A waveguide of width 4 with three bulges

x | 0 | 3 | 5 | 11 | 15 | 18 | 21 | 27
ceiling | 4 | 7 | 5 | 5 | 2 | 2 | 4 | 2
floor | 0 | 1 | 0 | −2 | −3 | −2 | −2 | −2

Two hard walls run straight between these heights, and level beyond them. Bound the eigenvalues λₙ of −∇² below the continuum.

Bounds are rounded outwards (lower ones down, upper ones up), and all levels with the potential V are rounded down. Gaps and percentages come from the printed numbers.

The continuum's edge is π²/16 = 0.6168503. A cross-section of width w costs at least V = π²/w², so the lowest level of −f″ + Vf is a lower bound. Trial states f(x) times the local transverse ground state instead see W = V + (π²(a² + ab + b²)/3 + (a − b)²/4)/w², where a and b are the floor's and ceiling's slopes. So every level of −f″ + Wf is an upper bound (Born–Huang).

x | w | a, b | Ww²
0 to 3 | 4 to 6 | 1/3, 1 | 40π²/27 + 1/9 = 14.73
3 to 5 | 6 to 5 | −1/2, −1 | 19π²/12 + 1/16 = 15.69
5 to 11 | 5 to 7 | −1/3, 0 | 28π²/27 + 1/36 = 10.26
11 to 15 | 7 to 5 | −1/4, −3/4 | 61π²/48 + 1/16 = 12.61
15 to 18 | 5 to 4 | 1/3, 0 | 28π²/27 + 1/36 = 10.26
18 to 21 | 4 to 6 | 0, 2/3 | 31π²/27 + 1/9 = 11.44
21 to 27 | 6 to 4 | 0, −1/3 | 28π²/27 + 1/36 = 10.26

At the energy edge − κ², the solution that decays on the left starts with f′/f = κ. By Sturm, a level lies lower exactly if f has a node or ends with f′/f < −κ. In unit steps, integrate with each step's least V at κ = 0.58, and with its largest W at κ = 0.5. The integration carries unrounded values.

to x | w there | least V | f′/f | largest W | f′/f
1 | 14/3 | 0.453 | 0.480 | 0.921 | 0.681
2 | 16/3 | 0.347 | 0.371 | 0.677 | 0.595
3 | 6 | 0.274 | 0.266 | 0.518 | 0.471
4 | 11/2 | 0.274 | 0.205 | 0.519 | 0.425
5 | 5 | 0.326 | 0.208 | 0.628 | 0.478
6 | 16/3 | 0.347 | 0.227 | 0.411 | 0.354
7 | 17/3 | 0.307 | 0.207 | 0.361 | 0.257
8 | 6 | 0.274 | 0.166 | 0.320 | 0.166
9 | 19/3 | 0.246 | 0.113 | 0.285 | 0.070
10 | 20/3 | 0.222 | 0.048 | 0.256 | −0.042
11 | 7 | 0.201 | −0.032 | 0.231 | −0.194
12 | 13/2 | 0.201 | −0.117 | 0.298 | −0.329
13 | 6 | 0.234 | −0.187 | 0.350 | −0.516
14 | 11/2 | 0.274 | −0.238 | 0.417 | −0.949
15 | 5 | 0.326 | −0.252 | 0.504 | −8.9
16 | 14/3 | 0.395 | −0.187 | 0.471 | node
17 | 13/3 | 0.453 | −0.028 | 0.547 | –
18 | 4 | 0.526 | 0.204 | 0.641 | –
19 | 14/3 | 0.453 | 0.308 | 0.715 | –
20 | 16/3 | 0.347 | 0.287 | 0.525 | –
21 | 6 | 0.274 | 0.218 | 0.402 | –
22 | 17/3 | 0.274 | 0.174 | 0.320 | –
23 | 16/3 | 0.307 | 0.171 | 0.361 | –
24 | 5 | 0.347 | 0.202 | 0.411 | –
25 | 14/3 | 0.395 | 0.261 | 0.471 | –
26 | 13/3 | 0.453 | 0.341 | 0.547 | –
27 | 4 | 0.526 | 0.431 | 0.641 | –

The first ends above −0.58 with no node, so no level is below 0.2804. The second has a node, so λ₁ ≤ 0.3669. These and finer steps give these levels, where with V only the first is a bound:

step | levels with V | with W
1 | 0.2842, 0.3834, 0.4061, 0.5132, 0.5984 | 0.3570, 0.4839, 0.5458
1/4 | 0.2964, 0.4051, 0.4257, 0.5338, 0.61464 | 0.3412, 0.4561, 0.5209
1/32 | 0.3003, 0.4119, 0.4320, 0.5402, 0.6167958 | 0.3369, 0.4487, 0.5138, 0.61566

Cutting off a lead 1.5 widths down with a Robin wall of coefficient κ leaves a tail that costs at least its threshold minus κ². So λₙ is at least the smaller of that and the cut region's n-th level, which finite elements bound by Lehmann–Goerisch. The same functions, with tails that decay at the rate κ, give upper bounds. Binding is the edge minus the upper bound.

n | κ | lower | upper | binding/edge | gap/binding
1 | 0.5354 | 0.330130 | 0.330132 | 46.5% | 0.00070%
2 | 0.4232 | 0.437695 | 0.437698 | 29.0% | 0.0017%
3 | 0.3727 | 0.477894 | 0.477898 | 22.5% | 0.0029%
4 | 0.204 | 0.575189 | 0.575196 | 6.75% | 0.017%

Neumann cuts at x = 0 and 27 leave level 5 at or above 0.6433, so exactly four levels lie below the edge. Of the binding energies of the first four, in steps of 1/32, V gives 110%, 114%, 133% and 184%, and W gives 98%, 94%, 74% and 3%. The stepped V also has one spurious level.